An electron in a nanocrystal of tetrahedral symmetry with 24 facets

In nm, the crystal is cut out by x + y ≤ 3 and 2x + y + z ≤ 4, with their images under permutations of x, y and z and changes of two signs. Bound the lowest eigenvalue λ of the continuum −∇² with hard walls, and the confinement energy 38.1λ/m meV for an effective mass of m = 0.04 electron masses.

Bounds are rounded outwards (lower ones down, upper ones up). Gaps, percentages and energies in meV come from the printed bounds.

facet | copies | corners | area | distance from (0, 0, 0) | copies×area/distance
x + y = 3 | 12 | (3/2, 3/2, −3/2), (1, 2, −1), (3/2, 3/2, −1/2), (2, 1, −1) | √2/2 | 3√2/2 | 4
2x + y + z = 4 | 12 | (2, 1, −1), (3/2, 3/2, −1/2), (1, 1, 1), (3/2, −1/2, 3/2), (2, −1, 1) | 3√6/2 | 2√6/3 | 27

The volume is 6 + 24 = 30, and a ball of that volume has a lower level (Faber–Krahn), so λ ≥ 2.656. A trial state that is constant on scaled copies of the surface gives λ ≤ π²Σ(area/distance)/(3×volume) ≈ π²×31.000/(3×30.000), at most 3.400.

The section at height z or −z has the area S = 32/3 − 4z²/3 for 0 ≤ z ≤ 1/2, 31/3 + 4z/3 − 8z²/3 for 1/2 ≤ z ≤ 1, 5 + 12z − 8z² for 1 ≤ z ≤ 3/2 and 32 − 24z + 4z² for 3/2 ≤ z ≤ 2. By Faber–Krahn in the plane it costs at least V = (2.4048255…)²π/S, so the lowest level of −f″ + Vf is a lower bound. With each slab's least V, integrate −f″ + Vf = 2.5f downwards from f(2) = 0:

down to z | largest S | V ≥ | −f′/f
1.9 | 0.8400 | 21.6 | 10.6
1.8 | 1.760 | 10.3 | 5.59
1.7 | 2.760 | 6.58 | 3.86
1.6 | 3.840 | 4.73 | 2.95
1.5 | 5.000 | 3.63 | 2.37
1.4 | 6.120 | 2.96 | 1.95
1.3 | 7.080 | 2.56 | 1.64
1.2 | 7.880 | 2.30 | 1.39
1.1 | 8.520 | 2.13 | 1.19
1 | 9.000 | 2.01 | 1.02
0.9 | 9.373 | 1.93 | 0.872
0.8 | 9.693 | 1.87 | 0.744
0.7 | 9.960 | 1.82 | 0.629
0.6 | 10.17 | 1.78 | 0.524
0.5 | 10.33 | 1.75 | 0.426
0.4 | 10.45 | 1.73 | 0.335
0.3 | 10.55 | 1.72 | 0.248
0.2 | 10.61 | 1.71 | 0.165
0.1 | 10.65 | 1.70 | 0.083
0 | 10.67 | 1.70 | 0.0029

With no node and f still growing at the middle, λ ≥ 2.5. Among states even under x ↔ y and x ↔ −y, Liu's Crouzeix–Raviart bound (10286 faces) puts the first two levels above 2.73 and 5. Given the second, Lehmann–Goerisch turns each Ritz upper bound into a lower one, here with polynomials on 84 tetrahedra:

degree | functions | lower | upper | gap/upper | time
2 | 106 | 2.85 | 3.04 | 6.3% | 20 ms
3 | 363 | 2.9546 | 2.9615 | 0.23% | 40 ms
4 | 868 | 2.9581 | 2.9594 | 0.044% | 80 ms
6 | 2958 | 2.95881 | 2.95899 | 0.0061% | 0.5 s

With 2.95881 ≤ λ ≤ 2.95899, the energy is 2818.26 to 2818.44 meV, of which Faber–Krahn proves 90% and the slices 84%. The lowest level that is odd under x ↔ y lies in [5.8072, 5.8132], by the same method, so it is 2712.9 to 2718.9 meV higher.